Temple and Schur bounds for Ni₂CrCu as a cubane

Sites 1, 2 are Ni²⁺ (s = 1); site 3 is Cr³⁺ (s = 3/2); site 4 is Cu²⁺ (s = 1/2). H = Σ J Sᵢ·Sⱼ over 6 bonds (model values, cm⁻¹):
J = 25 on 2–4
J = 20 on 1–2, 1–4
J = 16 on 1–3
J = 14 on 2–3
J = 10 on 3–4
Bound E(S), the lowest energy of total spin S, and find the ground state's spin.

Bounds are rounded outwards (lower ones down, upper ones up), and the squared elements w and the terms of Schur's sum are rounded up. Errors and differences come from the printed numbers.

With S(…) summing spins, H is H₀ = 25 S₂·S₄ + 20 S₁·S(2,4) + 14 S(1,2,4)·S₃ plus V = 2 S₁·S₃ − 4 S₃·S₄. If S(2,4) and S(1,2,4) have spins a and b, H₀ has Kambe's levels ε = 2.5 a(a+1) + 3 b(b+1) + 7 S(S+1) − 80.625. Piece by piece,
  2 S₁·S₃ ≥ −2×1×(3/2 + 1) = −5
  −4 S₃·S₄ ≥ −4×(3/2)×(1/2) = −3
So V ≥ −5 − 3 = −8.

By Weyl, a sector's nth level is at least its nth ε − 8; ρ is this bound for n = 2. Its first Kambe state has ⟨H⟩ = η ≥ E, where each bond of V adds J × projection factors × the dot product of the groups it joins. V's squared elements w to other states follow from 6j symbols, and only nonzero ones are listed. Temple gives E ≥ η − Σw/(ρ − η) if η < ρ. The Schur complement gives E ≥ L if L < ρ and Σ w/(ε − 8 − L) ≤ η − L.

S = 1, 5 multiplets: (a, b) = (1/2, 1/2) at ε = −62.5, (3/2, 1/2) at −55, (1/2, 3/2) at −53.5, (3/2, 3/2) at −46, …
  η = −62.5 + 2×(4/3)×(−5/4) − 4×(1/9)×(−5/4) = −1175/18, between −65.278 and −65.277, and ρ = −63.
  To (3/2, 1/2) at −55: w = 4²×50/81 < 9.877
  To (1/2, 3/2) at −53.5: w = (3×2 − 4)²×5/81 < 0.247
  To (3/2, 3/2) at −46: w = 4²×25/81 < 4.939
  Temple: E ≥ −65.278 − 15.063/2.277 ≥ −71.90, worse than Weyl's −70.5.
  Schur: L = −67.76 works, as 9.877/4.76 + 0.247/6.26 + 4.939/13.76 ≤ 2.075 + 0.04 + 0.359 = 2.474 ≤ 2.482.

S = 0, 2 multiplets: (a, b) = (1/2, 3/2) at ε = −67.5, (3/2, 3/2) at −60.
  η = −67.5 + 2×(2/3)×(−15/4) − 4×(−1/9)×(−15/4) = −445/6, between −74.167 and −74.166, and ρ = −68.
  To (3/2, 3/2) at −60: w = 4²×5/9 < 8.889
  Temple: E ≥ −74.167 − 8.889/6.166 ≥ −75.61, worse than Weyl's −75.5.
  Schur: L = −75.38 works, as 8.889/7.38 ≤ 1.205 ≤ 1.213.

Diagonalization certifies −66.4008 ≤ E(1) ≤ −66.4007. Errors from that upper end, relative to η − E ≈ −65.277 + 66.4007 = 1.1237, with Schur and Ritz keeping the lowest Kambe states exactly:
  Weyl: ≥ −70.5 (365%)
  Temple: ≥ −71.90 (489%)
  1 state: ≥ −67.76 (121%), ≤ −65.277 (100%)
  2 states: ≥ −66.68 (25%), ≤ −65.92 (43%)
  3 states: ≥ −66.75 (31%), ≤ −65.93 (42%)
  4 states: ≥ −66.4033 (0.23%), ≤ −66.3923 (0.75%)
Schur's bound holds at every size, but need not rise with it.
Second-order perturbation theory, −65.277 − 9.877/7.5 − 0.247/9 − 4.939/16.5 ≈ −66.92, is too low by 46% of η − E.

For other spins Weyl gives E(2) ≥ −42.5 from (1/2, 1/2), E(3) ≥ 8.5 from (1/2, 3/2), E(4) ≥ 87 from (3/2, 5/2). So S = 0 is lowest, by between −66.4008 + 74.166 = 7.7652 and −66.4007 + 75.38 = 8.9793 cm⁻¹.